How small can Pa²⁶⁺ be?

The protactinium ion Pa²⁶⁺ has 65 electrons and a fixed nucleus, with H = Σᵢ(−½∇ᵢ² − 91/rᵢ) + W (continuum, nonrelativistic, atomic units), where W sums 1/rᵢⱼ over 2080 pairs. What do bounds on energies prove about ⟨Σrᵢ⟩, ⟨Σrᵢ²⟩ and ⟨Σ1/rᵢ²⟩ in an exact ground state, of energy E?

Bounds are rounded outwards (lower ones down, upper ones up), as are the two percentages that pin ⟨Σ1/rᵢ²⟩. The gap and percentages come from the printed numbers.

The Hartree–Fock determinant [Kr] 4d¹⁰ 4f¹⁴ 5s² 5p³ ⁴S° gives E ≤ −24736. So for an observable A and any number t, a lower bound L on H + tA gives, in the ground state, t⟨A⟩ ≥ L − E ≥ L + 24736. Smearing the 65 electrons to Gaussians of width s lowers their repulsion, and their difference from a screening charge (charges q shaped like exp(−r²/a²)) has a positive Coulomb energy. Dropping that square gives Onsager's inequality W ≥ Σᵢu(rᵢ) − D, with u(r) = maxₛ[Σq erf(r/√(a² + s²))/r − 1/(√(2π)s)] and D = ΣΣqq′/√(π(a² + a′²)). That leaves independent electrons, whose lowest levels we add up. At t = 0, (q, a) = (2.2, 0.018), (7.6, 0.055), (18.9, 0.14), (35.7, 0.35) gives D ≤ 7869.49 (the unrounded sum of self-energies near 107, 419, 1018, 1453 and cross terms near 326, 332, 253, 1078, 864, 2020). At a few radii, with one term for each Gaussian and the smeared electron's self-energy last, adding the terms as rounded:

r | best s | u(r) | screened charge 91 − ru
0.01 | 0.012 | 107 + 151 + 152 + 115 − 33 = 492 | 86.1
0.03 | 0.017 | 67 + 137 + 149 + 115 − 23 = 445 | 77.7
0.1 | 0.036 | 22.0 + 73.6 + 127.0 + 111.5 − 11.1 = 323.0 | 58.7
0.3 | 0.087 | 7.3 + 25.3 + 62.4 + 90.5 − 4.6 = 180.9 | 36.7
1 | 0.38 | 2.20 + 7.60 + 18.89 + 35.48 − 1.05 = 63.12 | 27.9

Lower bounds on the filled levels of −½∇² − 91/r + u are 1s² −3665.03, 2s² −660.41, 2p⁶ −641.54, 3s² −186.19, 3p⁶ −176.57, 3d¹⁰ −158.12, 4s² −65.52, 4p⁶ −60.99, 4d¹⁰ −52.42, 4f¹⁴ −40.50, 5s² −31.09, 5p³ −29.13, so E ≥ −17250.87 − 7869.49 ≥ −25121. That gap, 385 or 1.6% of the upper bound's size, gets divided by t, so t can't be small, while a large t distorts the atom.

The virial theorem puts the kinetic energy at T ≤ 25121. Hardy's inequality gives ⟨Σ1/rᵢ²⟩ ≤ 8T ≤ 200968. Filling oscillator shells, 2 × 1.5 + 6 × 2.5 + 12 × 3.5 + 20 × 4.5 + 25 × 5.5 = 287.5, gives ⟨Σrᵢ²⟩ ≥ 287.5²/2T ≥ 1.64. Filling hydrogenic ones gives ⟨Σ1/rᵢ⟩ ≤ 2√((2/2 + 8/8 + 18/18 + 32/32 + 5/50)T) ≤ 642, so ⟨Σrᵢ⟩ ≥ 65²/642 ≥ 6.5. Adding tA to the one-electron potential, and refitting the screening, gives, around the best t:

A | t | L | ⟨A⟩
Σ1/rᵢ² | −0.015 | −25828 | ≤ 72800
Σ1/rᵢ² | −0.03 | −26644 | ≤ 63600
Σ1/rᵢ² | −0.07 | −29721 | ≤ 71215
Σ1/rᵢ² | 0.03 | −23942 | ≥ 26466
Σ1/rᵢ² | 0.07 | −22699 | ≥ 29100
Σ1/rᵢ² | 0.15 | −20868 | ≥ 25786
Σrᵢ | 150 | −22715 | ≥ 13.4
Σrᵢ | 300 | −20593 | ≥ 13.8
Σrᵢ | 700 | −15645 | ≥ 12.9
Σrᵢ² | 150 | −24234 | ≥ 3.34
Σrᵢ² | 300 | −23541 | ≥ 3.98
Σrᵢ² | 700 | −22085 | ≥ 3.78

With the term 300r², (q, a) = (1.5, 0.015), (4.9, 0.041), (12.5, 0.097), (46.1, 0.25) gives D ≤ 9131.71 and, per electron, the lower bounds 1s² −3630.46, 2s² −628.16, 2p⁶ −609.03, 3s² −152.54, 3p⁶ −143.20, 3d¹⁰ −125.47, 4s² −15.75, 4p⁶ −11.73, 4d¹⁰ −4.71, 4f¹⁴ 3.20, 5g⁵ 57.20, so H + tA ≥ −14408.58 − 9131.71 ≥ −23541. Hence ⟨Σrᵢ²⟩ ≥ (−23541 + 24736)/300 ≥ 3.98. Compared with t = 0, this filling has 5 more in 5g, with 2 fewer in 5s and 3 fewer in 5p.

With the term 300r, (q, a) = (1.5, 0.015), (4.8, 0.041), (13.7, 0.097), (45.2, 0.24) gives D ≤ 9601.89 and, per electron, the lower bounds 1s² −3610.05, 2s² −595.35, 2p⁶ −578.53, 3s² −103.61, 3p⁶ −95.66, 3d¹⁰ −81.01, 4s² 48.10, 4p⁶ 51.44, 4d¹⁰ 57.03, 4f¹⁴ 62.78, 5g⁵ 125.73, so H + tA ≥ −10990.55 − 9601.89 ≥ −20593. Hence ⟨Σrᵢ⟩ ≥ (−20593 + 24736)/300 ≥ 13.8.

The term −0.03/r² lowers the effective l of s states to √(¼ − 0.06) − ½ = −0.064. Then (q, a) = (1.9, 0.015), (7, 0.049), (18.4, 0.13), (37, 0.34) gives D ≤ 7974.94 and, per electron, the lower bounds 1s² −4235.48, 2s² −719.49, 2p⁶ −656.12, 3s² −199.40, 3p⁶ −179.53, 3d¹⁰ −159.12, 4s² −69.09, 4p⁶ −61.72, 4d¹⁰ −52.61, 4f¹⁴ −40.49, 5s² −32.29, 5p³ −29.45, so H + tA ≥ −18668.23 − 7974.94 ≥ −26644. Hence ⟨Σ1/rᵢ²⟩ ≤ (−26644 + 24736)/(−0.03) ≤ 63600.

For comparison, per electron in the determinant's (not canonical) orbitals:

subshell | ⟨1/r²⟩ | ⟨r⟩ | ⟨r²⟩
1s | 16394 | 0.0166 | 0.000369
2s | 1859 | 0.0695 | 0.00566
2p | 621 | 0.0586 | 0.00416
3s | 436 | 0.173 | 0.0341
3p | 146 | 0.164 | 0.0311
3d | 85.6 | 0.142 | 0.0235
4s | 120 | 0.367 | 0.151
4p | 39.9 | 0.366 | 0.152
4d | 22.4 | 0.362 | 0.150
4f | 13.9 | 0.346 | 0.139
5s | 36.9 | 0.707 | 0.554
5p | 12.3 | 0.724 | 0.582
sum over all 65 | 43845 | 18.3 | 8.04

So ⟨Σ1/rᵢ²⟩, of which 1s supplies 75%, is pinned between 66% and 146% of the determinant's value. The bound on ⟨Σrᵢ⟩ reaches 75% (from T alone, 36%), and that on ⟨Σrᵢ²⟩, of which 4f supplies 24%, reaches 50% (from T alone, 20%). Neither gets an upper bound, since for t < 0 the energy is unbounded below.